Is there a gap in a qutrit chain with the moves 01 ↔ 10, 02 ↔ 20 and 12 ↔ 21?

Each site of an infinite chain has the states |0⟩, |1⟩, |2⟩, and H = Σhᵢ, where hᵢ acts on 2 consecutive sites as P₁ + 3P₂ + P₃ + 2P₄, with orthogonal projectors on
P₁: 2|01⟩ − |10⟩
P₂: 2|02⟩ − 3|20⟩
P₃: |12⟩ − |21⟩
P₄: |11⟩
Bound Δ, the infimum of the positive spectrum over all finite defects and domain walls between zero-energy states.

Lower bounds on the levels εₘ are rounded down.

The moves conserve the counts N(1) and N(2). Up to period 3, the repeating patterns on which no term acts are 0 and 2.

On 3 sites, h₁+h₂ splits the strings on which it acts into connected classes:
001 010 100: [[4,−2,0], [−2,5,−2], [0,−2,1]]/5, eigenvalues 0, 3/5, 7/5
002 020 200 (and 1 more with this spectrum): [[12,−18,0], [−18,39,−18], [0,−18,27]]/13, eigenvalues 0, 21/13, 57/13
011 101 110: [[14,−2,0], [−2,5,−2], [0,−2,11]]/5, characteristic polynomial 25x³ − 150x² + 271x − 134, eigenvalues 0.805, 2.30, 2.90
012 021 102 120 201 210: [[169,−65,−52,0,0,0], [−65,185,0,0,−180,0], [−52,0,146,−180,0,0], [0,0,−180,335,0,−65], [0,−180,0,0,374,−52], [0,0,0,−65,−52,91]]/130, eigenvalues 0, 0.458, 0.685, 1.58, 3.48, …
111: 4
112 121 211: [[5,−1,0], [−1,2,−1], [0,−1,5]]/2, characteristic polynomial (2x − 5)(2x² − 7x + 4), eigenvalues (7 − √17)/4, 5/2, (7 + √17)/4
122 212 221: [[1,−1,0], [−1,2,−1], [0,−1,1]]/2, eigenvalues 0, 1/2, 3/2

Lower bounds. Let εₘ be the least nonzero level of m consecutive terms with open ends. Terms more than 1 apart commute, so their products are ≥ 0, and ‖h‖ ≤ 3. Squaring the block and adding its translates, as Knabe did, then gives Δ ≥ (mεₘ − 3)/(m − 1), which no length below makes positive. A semidefinite program also looks for a γ for which H² − γH splits into positive m-term pieces and positive distant products, so Δ ≥ γ.
m | largest matrix | εₘ ≥ | in the class of | unknowns in the program | γ | seconds
2 | 6 | 0.4576 | 012 | 4 | fails (≈ −0.16) | 0.03
3 | 12 | 0.2514 | 0122 | 40 | fails (≈ −0.071) | 0.05
4 | 30 | 0.1553 | 01222 | 312 | fails (≈ −0.020) | 0.1
5 | 90 | 0.1042 | 012222 | – | not run | 0.05
6 | 210 | 0.0744 | 0122222 | – | not run | 0.2

Upper bounds. H maps a finite defect in such patterns only to other shapes and positions of it, and any positive level among these is at least Δ (z is the Bloch phase per step, tried at ±1). A search of hundreds of defects for low levels gave these examples:
- …000 2 000… only hops, in steps of 1. On it 13H = 39 − 18z − 18z⁻¹. At z = 1 this is 3/13.
- …000 1 000… only hops, in steps of 1. On it 5H = 5 − 2z − 2z⁻¹. At z = 1 this is 1/5.
- …222 1 222… only hops, in steps of 1. On it 2H = 2 − z − z⁻¹. Its rank is 0 at z = 1 but 1 at z = −1. So a band rises continuously from zero, as about 0.50 times the squared change in wave number.

Hence Δ = 0, and no block of any length could give a positive bound.